Cutting an 11-site piece of the triangular lattice into fragments: lower bounds in the attractive Hubbard model

The sites, with one orbital each, lie on a triangular grid:

 1       2   3   4
   5   6       7   8
         9  10  11

The 15 nearest-neighbour bonds are 2–3–4, 5–6, 7–8, 9–10–11, 1–5, 2–6, 3–7, 4–7, 4–8, 6–9, 7–10, 7–11 and 8–11. The Hamiltonian is H = −t Σ hᵢⱼ + U Σ nᵢ↑nᵢ↓, where hᵢⱼ = Σσ (c†ᵢσ cⱼσ + h.c.) hops along a bond. Here t = 1 and U = −4, so energies are in units of t.

We bound E₀, the lowest energy of this finite lattice model with 10 electrons, using interacting pieces of at most six sites.

Bounds are rounded outwards (lower ones down, upper ones up). Gaps and percentages come from the printed numbers.

From above, the best determinant found gives −26.569 and a Lanczos vector of spin 0 over 213,444 determinants gives E₀ ≤ −27.793, with a hopping energy of −12.6. For a lower bound, put xᵢ = nᵢ − 1 and qᵢ = xᵢ²/2. Since Σxᵢ = −1, the on-site terms equal −4Σqᵢ + 2, and any multiple μ(Σxᵢ + 1) can be subtracted. If H is cut into pieces, E₀ is at least the sum of their lowest eigenvalues, each taken over all electron numbers N and spins S (Anderson's bound).

Start with the stars (a site and its neighbours). A piece that lies inside a larger one is dropped. Each term is shared equally among those of the seven pieces that contain it. Here μ = 0, which leaves a constant of 2. Like pieces share a row.

piece | how many | N, S | energy ≥
−h₁₅ − (1/2)h₅₆ − 4q₁ − 2q₅ − q₆ | 1 | 2, 0 or 4, 0 | −4.6619
−(1/2)(h₂₃ + h₃₄ + h₃₇ + h₄₇) − (4/3)(q₂ + q₃ + q₇) − 2q₄ | 2 | 4, 0 | −4.4322
−(1/2)(h₂₃ + h₂₆) − (4/3)(q₂ + q₃) − q₆ | 2 | 2, 0 or 4, 0 | −2.6581
−(1/2)(h₂₆ + h₅₆ + h₆₉) − (4/3)(q₂ + q₉) − 2q₅ − q₆ | 1 | tie, 2 to 6 electrons | −3.8759
−(1/2)(h₃₄ + h₃₇ + h₄₇ + h₇,₁₀ + h₇,₁₁ + h₁₀,₁₁) − (h₄₈ + h₇₈ + h₈,₁₁) − (4/3)(q₃ + q₇ + q₁₀) − 2(q₄ + q₁₁) − 4q₈ | 1 | 6, 0 | −9.5208

So E₀ ≥ 2 − 4.6619 − 2×4.4322 − 2×2.6581 − 3.8759 − 9.5208 = −30.2392. The pieces' ground states disagree: ⟨h₄₇⟩ is 0.67 in {3, 4, 7, 8, 10, 11} but 1.33 in {2, 3, 4, 7} (the symmetry-averaged trial state has 0.75), and ⟨q₆⟩ is 0.332 in {2, 5, 6, 9} but 0.455 in {1, 5, 6} (the trial state has 0.381). Moving a little of a term to the piece where it contributes the higher energy raises the sum.

The next table tunes the shares, then adds a free-electron piece that spans the whole graph (its minimum is −Σ|one-electron levels|), and then lets overlapping pieces trade terms Sᵢ·Sⱼ, xᵢxⱼ and longer hops that cancel in the sum. Each entry has its own tuned μ. A linking piece is a bond that those rings miss, with its neighbours if that makes at most six.

pieces | how many | sites in each | equal | tuned | free piece | trades | gap/hopping energy | seconds
bonds | 15 | 2 | −40.54 | −40.14 | −33.01 | −33.01 | 41% | 0.9
stars | 7 | 3–6 | −30.24 | −28.89 | −28.89 | −28.87 | 8.5% | 3.7
connected triples | 23 | 3 | −33.90 | −32.32 | −30.97 | −30.66 | 23% | 3.1
connected sets of four | 33 | 4 | −32.75 | −29.72 | −29.61 | −29.24 | 11% | 10
fused triangles (joined in pairs where they share a bond) with linking pieces | 8 | 4–5 | −30.88 | −29.45 | −29.35 | −29.07 | 10% | 3.8

For the stars, the three steps remove 55%, 0% and 1% of the equal shares' gap.

Here is a whole certificate on the stars, with the shares from the column “tuned” rounded. Here μ = 0, which leaves a constant of 2. Copies are images under the symmetry (2↔9, 3↔10, 4↔11). A piece's slack is its mean in the symmetry-averaged trial state less its bound.

piece | copies | N, S | energy ≥ | slack
−h₁₅ − 0.55h₅₆ − 4q₁ − 4.05q₅ + 0.1q₆ | 1 | 2, 0 or 4, 0 | −5.003 | 0.023
−0.65h₂₃ − 0.5h₃₄ − 0.35h₃₇ − q₂ − 3.5q₃ − 0.2q₄ + 0.05q₇ − 0.05x₃ | 2 | 3, 1/2 | −3.300 | 0.219
−0.35h₂₃ − 0.3h₂₆ − 2.4q₂ − 0.25q₃ + 0.1q₆ | 2 | 3, 1/2 | −1.758 | 0.128
−0.7(h₂₆ + h₆₉) − 0.45h₅₆ − 0.6(q₂ + q₉) + 0.05q₅ − 4.3q₆ | 1 | tie, 2 to 6 electrons | −3.932 | 0.232
−0.5(h₃₄ + h₁₀,₁₁) − 0.65(h₃₇ + h₇,₁₀) − (h₄₇ + h₄₈ + h₇₈ + h₇,₁₁ + h₈,₁₁) − 0.25(q₃ + q₁₀) − 3.8(q₄ + q₁₁) − 4.1q₇ − 4q₈ + 0.05(x₃ + x₁₀) | 1 | 4, 0 | −11.909 | 0.217

So E₀ ≥ 2 − 5.003 − 2×3.300 − 2×1.758 − 3.932 − 11.909 = −28.960. The slacks of all copies add up to 1.166, which is this certificate's gap up to rounding, and 38% of that lies in the piece on {2, 3, 4, 7} and its image. The best entry in the table of all the cuts gives −28.87 ≤ E₀ ≤ −27.793.